Building the Kantorovich potential of six electrons on 11 sites of a square lattice

A finite lattice model has six electrons, at most one per site. The sites are A (0,0), B (1,0), C (2,0), D (0,1), E (1,1), F (2,1), G (0,2), H (1,2), J (2,2), K (1,3), L (2,3):

  A B C
  D E F
  G H J
    K L

The Coulomb pair energy 100/r is rounded to w = 100, 71, 50, 45, 35, 33, 32, 28 at squared distances r² = 1, 2, 4, 5, 8, 9, 10, 13. The mean occupations are ρ = A 0.4, B 0.8, C 0.4, D 0.8, E 0.4, F 0.6, G 0.6, H 0.2, J 0.6, K 0.4, L 0.8. A plan is a mixture of configurations (lists of occupied sites) with these means, and V is the least mean repulsion of any plan. No quantum state with these occupations has less.

The pair energies are
    B   C   D   E   F   G   H   J   K   L
A 100  50 100  71  45  50  45  35  32  28
B     100  71 100  71  45  50  45  33  32
C          45  71 100  35  45  50  32  33
D             100  50 100  71  45  45  35
E                 100  71 100  71  50  45
F                      45  71 100  45  50
G                         100  50  71  45
H                             100 100  71
J                                  71 100
K                                     100

Given any potential u on the sites, call a configuration's repulsion minus its sum of u its net energy. If c is the lowest of the 462 net energies, averaging gives V ≥ c + Σ u_i ρ_i. Start from the Hartree potential Σ_{j≠i} w_ij ρ_j, rounded: u = A 331, B 322, C 324, D 332, E 438, F 354, G 320, H 432, J 353, K 320, L 267. The lowest is ACEGJK, with c = 810 − 331 − 324 − 438 − 320 − 353 − 320 = −1276, so V ≥ −1276 + 2004.6 = 728.6.

If every lowest configuration has at most k electrons in a set S, but ρ(S) > k, raising u on S by δ gains δ(ρ(S) − k), until a fuller configuration ties. Each step scans many sets for an S with a large gain. It lists the configurations that are lowest, then one that ties with them soonest and its present net energy.
1. S = BDFGJL has ρ = 4.2 but gets 2 from ACEGJK. ACEGJL has 3 there, at 805 − 331 − 324 − 438 − 320 − 353 − 267 = −1228, so δ = 48. Now u = (331, 370, 324, 380, 438, 402, 368, 432, 401, 320, 315), c = −1372, V ≥ 834.2.
2. S = BCDEKL has ρ = 3.6 but gets 3 from ACEGJK, ACEGJL. BCDEJK has 5 there, at 929 − 370 − 324 − 380 − 438 − 401 − 320 = −1304, so δ = 68/2 = 34. Now u = (331, 404, 358, 414, 472, 402, 368, 432, 401, 354, 349), c = −1474, V ≥ 854.6.
3. S = ABFJ has ρ = 2.4 but gets 2 from ACEGJK, ACEGJL, BCDEJK. BDFGJK has 3 there, at 887 − 404 − 414 − 402 − 368 − 401 − 354 = −1456, so δ = 18. Now u = (349, 422, 358, 414, 472, 420, 368, 432, 419, 354, 349), c = −1510, V ≥ 861.8.
4. S = ABHKL has ρ = 2.6 but gets 2 from ACEGJK, ACEGJL, BCDEJK, BDFGJK. BDEFKL has 3 there, at 927 − 422 − 414 − 472 − 420 − 354 − 349 = −1504, so δ = 6. Now u = (355, 428, 358, 414, 472, 420, 368, 438, 419, 360, 355), c = −1522, V ≥ 865.4.
5. S = ABCDGKL has ρ = 4.2 but gets 4 from ACEGJK, ACEGJL, BCDEJK, BDEFKL, BDFGJK. BCDGJL has 5 there, at 831 − 428 − 358 − 414 − 368 − 419 − 355 = −1511, so δ = 11. Now u = (366, 439, 369, 425, 472, 420, 379, 438, 419, 371, 366), c = −1566, V ≥ 867.6.
6. S = H has ρ = 0.2 but gets none from ACEGJK, ACEGJL, BCDEJK, BCDGJL, BDEFKL, BDFGJK. ABDFHL has 1 there, at 890 − 366 − 439 − 425 − 420 − 438 − 366 = −1564, so δ = 2. Now u = (366, 439, 369, 425, 472, 420, 379, 440, 419, 371, 366), c = −1566, V ≥ 868.

The lowest configurations can now be mixed into ρ, and such a plan attains the bound:
probability | configuration | repulsion | sum of u
0.2 | ABDFHL | 890 | 2456
0.2 | ACEGJL | 805 | 2371
0.2 | BCDGJL | 831 | 2397
0.2 | BDEFKL | 927 | 2493
0.2 | BDFGJK | 887 | 2453
Hence V = 0.2·890 + 0.2·805 + 0.2·831 + 0.2·927 + 0.2·887 = 868, which is 134.24 below the mean field, Σ_{i<j} w_ij ρ_i ρ_j = 1002.24. Relative to that 134.24, the gap was 104% initially, 25% after step 1, 4.6% after step 3 and 0.30% after step 5.

Since c doesn't depend on ρ, the same u is a tangent bound for every other density:
charge moved | tangent bound | exact | an optimal plan
0.2 from C to B | 868 + 0.2·70 = 882 | 884.6 | 0.2 ABDFHL + 0.2 ABEGJL + 0.2 BCDGJL + 0.2 BDEFKL + 0.2 BDFGJK
0.2 from G to F | 868 + 0.2·41 = 876.2 | 879.8 | 0.2 ABDFJK + 0.2 ACEGJL + 0.2 BCDFHL + 0.2 BDEFKL + 0.2 BDFGJL
0.4 from A to G | 868 + 0.4·13 = 873.2 | 884 | 0.2 BCEGJK + 0.2 BDFGHL + 0.2 BDFGJL + 0.2 BDFGKL + 0.2 CDEGJL
0.4 from D to C | 868 − 0.4·56 = 845.6 | 854.6 | 0.2 ABFGJK + 0.2 ACEGJL + 0.2 BCDFHL + 0.2 BCDFKL + 0.2 BCEGJL